The mean radius and mean inverse square radius of a muon around an exponentially smeared nucleus, for l = 0

One particle moves in the 3D continuum with H = −½∇² + V, where V = −1/r + (1/r + 5/2) exp(−5r). Its lowest state with angular momentum l = 0 is ψ, with energy E₀. Enclose the mean radius ⟨r⟩ and the mean inverse square radius ⟨1/r²⟩, using trial functions that are exp(−κr) times a polynomial of n terms. Bounds are rounded outwards. Widths are taken from the printed bounds; other table entries, intermediate steps and diagnostics use unrounded values.

The bound τ is rounded up, except where it multiplies another number. The table's energies E and the margin after “within” are rounded up too.

The exponential terms are positive, so V ≥ −1/r, and the second l = 0 level is at least that Coulomb problem's, β = −1/8.

Take the radial trial function φ = g = exp(−r/2). Averages over the density g²r² are [rᵏ exp(−μr)] = (1/2)(k + 2)!/(1 + μ)^(k + 3). Hφ = hg, with h = −1/(2r) − 1/8 + (1/r + 5/2) exp(−5r). So E = [h] = −1/4 − 1/8 + 1/72 + 5/432 = −151/432 ≈ −0.34954, and [h²] = 42985/287496 ≈ 0.149515, which before rounding leaves the variance σ² ≈ 0.027339. By Temple and Eckart, φ's angle to ψ has tan θ ≤ τ = σ/(β − E) = 0.16535/0.22454 ≈ 0.7364.

A small angle alone does not bound an unbounded A. But expanding ⟨ψ|A|φ⟩ about either state shows that their means differ by at most τ(Δ + Δ_ψ), where Δ and Δ_ψ are the standard deviations of A in φ and ψ. For A = r, φ has ⟨A⟩ = 3 and ⟨A²⟩ = 12, so Δ = 1.732. The gap limits ψ's spread: Aψ's excited part has the energy ½⟨A′²⟩, so Δ_ψ² ≤ ⟨A′²⟩/(2(β − E)) ≤ 1.493². So ⟨A⟩ ≤ 3.000 + 0.7364×(1.732 + 1.493) ≈ 5.375. From below, A ≥ 0 is enough (Weinhold): ⟨A⟩ ≥ ⟨ψ|A|φ⟩²/3.000 ≥ (3.000 − 0.7364×1.732)²/(3.000(1 + τ²)) ≈ 0.6427.

For A = 1/r², whose variance diverges, Hardy's inequality for l = 0 gives A ≤ 8T. For l = 0, the kinetic energy T obeys T/2 − 1/r ≥ −1, so T ≤ 2(H + 1). The error δ = φ − ψ cos θ has ‖δ‖² ≤ τ²/(1 + τ²) = 0.352 and, by Temple, ⟨δ|H − E₀|δ⟩ = E − E₀ ≤ σ²/(β − E) = 0.122. So ⟨δ|T|δ⟩ ≤ 2(0.122 + 0.352×0.6505) ≈ 0.71. In φ, ⟨A⟩ = 1/2 = 0.5, and since √⟨A⟩ is a norm, cos θ √⟨A⟩ in ψ is within 2.37 of 0.7071. That gives [0.0, 14.6].

Each row takes the round κ with the least τ, in a range set by a numerical estimate of ⟨r⟩, with round coefficients up to n = 2 and Ritz vectors beyond, all evaluated in exact rationals. The times leave out the search:
n | κ | ms | E | σ | τ | ⟨r⟩ in φ | in ψ | ⟨1/r²⟩ in φ | in ψ
1 | 1/2 | 0.5 | −0.349537 | 0.165 | 0.737 | 3.000 | [0.64, 5.38] | 0.5000 | [0.0, 14.6]
2 | 6/5 | 1 | −0.402732 | 0.0749 | 0.270 | 1.748 | [1.20, 2.36] | 1.125 | [0.00, 4.50]
3 | no smaller τ found | – | – | – | – | – | – | – | –
4 | 4/3 | 3 | −0.404153 | 0.0127 | 0.0454 | 1.842 | [1.74, 1.95] | 1.063 | [0.74, 1.45]
6 | 6/5 | 6 | −0.404169 | 0.0116 | 0.0417 | 1.845 | [1.75, 1.95] | 1.063 | [0.76, 1.42]
8 | 5/3 | 11 | −0.404170 | 0.0106 | 0.0379 | 1.844 | [1.76, 1.94] | 1.063 | [0.79, 1.38]
12 | 7/4 | 17 | −0.404171 | 0.000491 | 0.00176 | 1.8446 | [1.8410, 1.8487] | 1.063 | [1.049, 1.077]

The last intervals are 0.42% and 2.6% of their middles wide. Finite differences (uncertified) give ⟨r⟩ = 1.845 and ⟨1/r²⟩ = 1.063, and the rest of the spectrum from −0.112, so β keeps 96% of the gap. The worked φ's true tan θ is 0.45, against 0.74. For ⟨r⟩, the true Δ_ψ is 1.00, against the last row's bound of 1.34.